Is there a complete gap above band 8 of a body-centred tetragonal lattice with space group I4₁/acd?

An atom in the infinite continuum has H = −∇² + V with

V = −10 (sin 2x cos y sin z + sin x sin 2y cos z).

The coordinates are the phases bᵢ·r of the conventional cell's reciprocal basis, so ∇² = ∂x² + ∂y² + 0.75∂z², with energies in units of ħ²b₁²/2m. Reciprocal vectors G = (h, j, l) have integer entries with h + j + l even, and |G|² = h² + j² + 0.75l². Bound Δ = min E₉(k) − max E₈(k), over the whole Brillouin zone of the primitive cell.

Bounds are rounded outwards (lower ones down, upper ones up), and squared distances are rounded up. Percentages and bounds on Δ come from the printed numbers, unless marked “before rounding” or “by slope”.

Term by term V ≥ −(10×2) = −20, and subdividing the cell proves V ≥ v = −10.9. Treated as separate oscillators (uncertified), the wells give Δ ≈ 2.6.

well at (in units of π) | per primitive cell | V | curvatures κ | quanta √(2κ) | lowest level
(0.30, 0.20, 1/4) | 8 | −10.9 | 3.34, 26.6, 32.7 | 2.58, 7.29, 8.09 | −1.9

Symmetry and time reversal leave 1/16 of the zone, a polyhedron with corners Γ = (0, 0, 0), (1/2, 1/2, 0), (1/2, 1/2, 1/2), (0, 0, 1), (7/8, 0, 0), (1/8, 0, 1), (7/8, 1/8, 0) and (1/8, 1/8, 1), where |k|² ≤ 25/32. Plane waves up to a cutoff give upper bounds. On the rest H(k) ≥ d(G) = (|G| − |k|max)² − 10.9. If every d exceeds −0.4, subtracting Σ V|G⟩⟨G|V/(d + 0.4) over them (Schur) gives a lower matrix, whose levels below −0.4 are lower bounds at every k. Where a coarse search puts the edges, the two matrices give:

G² up to | waves | least d | E₈ at (7/8, 0, 0) | E₉ at Γ
5 | 27 | (√5.75 − 0.884)² − 10.9 ≈ −8.6 | ≤ 1.120, no lower bound | ≤ 1.751, no lower bound
8 | 63 | (√9.75 − 0.884)² − 10.9 ≈ −5.9 | ≤ −0.226, no lower bound | ≤ −0.154, no lower bound
14 | 145 | (√15.75 − 0.884)² − 10.9 ≈ −1.4 | ≤ −1.263, no lower bound | ≤ −1.212, no lower bound
23.75 | 305 | (√25.75 − 0.884)² − 10.9 ≈ 6.7 | [−1.908, −1.696] | [−1.683, −1.411]
32 | 471 | (√34 − 0.884)² − 10.9 ≈ 13.6 | [−1.808, −1.778] | [−1.491, −1.477]

With 471 waves, the symmetry points and corners show that Δ ≤ −1.477 + 1.808 = 0.331:

k | levels for V = 0 | lower bands, roughly | E₈ | E₉
Γ | 0, 7/4 (×8) | −3.72, −3.55, −3.10, −3.10, −3.02, −3.02, −1.99 | [−1.862, −1.844] | [−1.491, −1.477]
(1/2, 0, 1/2) | 7/16 (×2), 23/16 (×4), 31/16 (×2), 39/16 (×2) | −3.52, −3.52, −3.44, −3.43, −2.51, −2.51, −2.45 | [−2.474, −2.450] | [−0.584, −0.556]
(1/2, 1/2, 0) | 1/2 (×2), 5/4 (×4), 5/2 (×4) | −3.61, −3.60, −3.12, −3.12, −3.07, −3.06, −1.85 | [−1.864, −1.843] | [−1.381, −1.350]
(1/2, 1/2, 1/2) | 11/16 (×4), 35/16 (×4), 43/16 (×8) | −3.48, −3.48, −3.47, −3.47, −2.48, −2.48, −2.48 | [−2.499, −2.474] | [−0.556, −0.523]
(0, 0, 1) | 3/4 (×2), 1 (×4), 11/4 (×8) | −3.57, −3.57, −3.16, −3.16, −3.12, −3.11, −1.78 | [−1.811, −1.777] | [−1.343, −1.314]
(7/8, 0, 0) | 0.77 (×3), 1.02 (×2), 1.27, 2.52 (×4) | −3.57, −3.57, −3.15, −3.15, −3.11, −3.10, −1.79 | [−1.808, −1.778] | [−1.348, −1.320]
(7/8, 1/8, 0) | 25/32 (×4), 41/32 (×2), 73/32 (×2), 89/32 (×4) | −3.57, −3.57, −3.15, −3.15, −3.10, −3.09, −1.79 | [−1.812, −1.785] | [−1.355, −1.319]

In between, use that H(k) − |k|² is affine in k. Cut the domain into five cells and freeze the eight lowest states of each centre. Their top Ritz value is at least E₈ and convex in k, so the corners prove E₈ ≤ −1.258:

corners | top Ritz value there
Γ, (0, 0, 1), (1/8, 0, 1), (1/8, 1/8, 1) | −1.426, −1.621, −1.623, −1.617
Γ, (1/2, 1/2, 0), (1/2, 1/2, 1/2), (7/8, 1/8, 0) | −1.381, −1.700, −2.197, −1.478
Γ, (1/2, 1/2, 1/2), (1/8, 0, 1), (1/8, 1/8, 1) | −1.437, −2.199, −1.542, −1.578
Γ, (1/2, 1/2, 1/2), (7/8, 0, 0), (1/8, 0, 1) | −1.443, −2.243, −1.258, −1.376
Γ, (1/2, 1/2, 1/2), (7/8, 0, 0), (7/8, 1/8, 0) | −1.336, −2.098, −1.545, −1.583

For E₉, cut the domain afresh, and in each cell add to the lower matrix a large multiple of the projector on the centre's eight lowest states. That has rank eight, so the least eigenvalue μ is still at most E₉. For any point c, μ − |k − c|² is concave in k, so its least value at the corners bounds the whole cell. With rounded entries this gives E₉ ≥ −1.943:

corners | μ there | c | squared distance to c | least difference
Γ, (0, 0, 1), (1/8, 0, 1), (1/8, 1/8, 1) | −1.710, −1.482, −1.488, −1.492 | (0.05, 0.05, 0.36) | 0.103, 0.313, 0.316, 0.319 | −1.813
Γ, (1/2, 1/2, 0), (1/2, 1/2, 1/2), (7/8, 1/8, 0) | −1.659, −1.463, −0.756, −1.479 | (0.34, 0.05, 0) | 0.119, 0.229, 0.416, 0.292 | −1.778
Γ, (1/2, 1/2, 1/2), (1/8, 0, 1), (1/8, 1/8, 1) | −1.718, −0.671, −1.526, −1.520 | (0.05, 0.04, 0.37) | 0.107, 0.427, 0.305, 0.311 | −1.831
Γ, (1/2, 1/2, 1/2), (7/8, 0, 0), (1/8, 0, 1) | −1.717, −0.653, −1.582, −1.570 | (0.36, 0, 0.35) | 0.222, 0.287, 0.358, 0.373 | −1.943
Γ, (1/2, 1/2, 1/2), (7/8, 0, 0), (7/8, 1/8, 0) | −1.672, −0.802, −1.452, −1.452 | (0.31, 0.04, 0) | 0.098, 0.436, 0.321, 0.327 | −1.779

Conversely, E₈ ≥ −1.808 at (7/8, 0, 0) and E₉ ≤ −1.477 at Γ, so Δ ≤ 0.331. The slack is the distance to that, as a share of its size. Now bisect the worst cell repeatedly, each half keeping its parent's bound if that is better. Here the corner values and distances aren't rounded. For comparison, the last column uses only that √(E + 10.9) has slope at most 1 in k, with at least as many cells.

cells | max E₈ ≤ | min E₉ ≥ | Δ ≥ | slack | time | Δ ≥, by slope
5 + 5 | −1.258 | −1.940 | −0.682 | 306% | 0.8 s | −6.948
8 + 8 | −1.403 | −1.822 | −0.419 | 227% | 1.6 s | −6.026
40 + 40 | −1.608 | −1.579 | 0.029 | 91% | 9.7 s | −3.122
200 + 200 | −1.728 | −1.500 | 0.228 | 31% | 47 s | −1.495
800 + 200 | −1.775 | −1.500 | 0.275 | 17% | 75 s | −0.652

So 0.275 ≤ Δ ≤ 0.331, and the gap is complete. Before rounding, the cutoff's uncertainty in the two levels behind the upper bound makes up 77% of this interval. The cells that could still hold the edges are too spread out to locate them.

The same proof at other depths gives:

V scaled by | max E₈ | min E₉ | Δ
0.25 | [2.392, 2.394] | [1.689, 1.690] | [−0.705, −0.702]
0.5 | [1.320, 1.348] | [1.014, 1.047] | [−0.334, −0.273]
0.75 | [−0.145, −0.094] | [−0.111, −0.106] | [−0.017, 0.039]
1 | [−1.808, −1.775] | [−1.500, −1.477] | [0.275, 0.331]

The gap opens between 0.5 and 1 times this depth.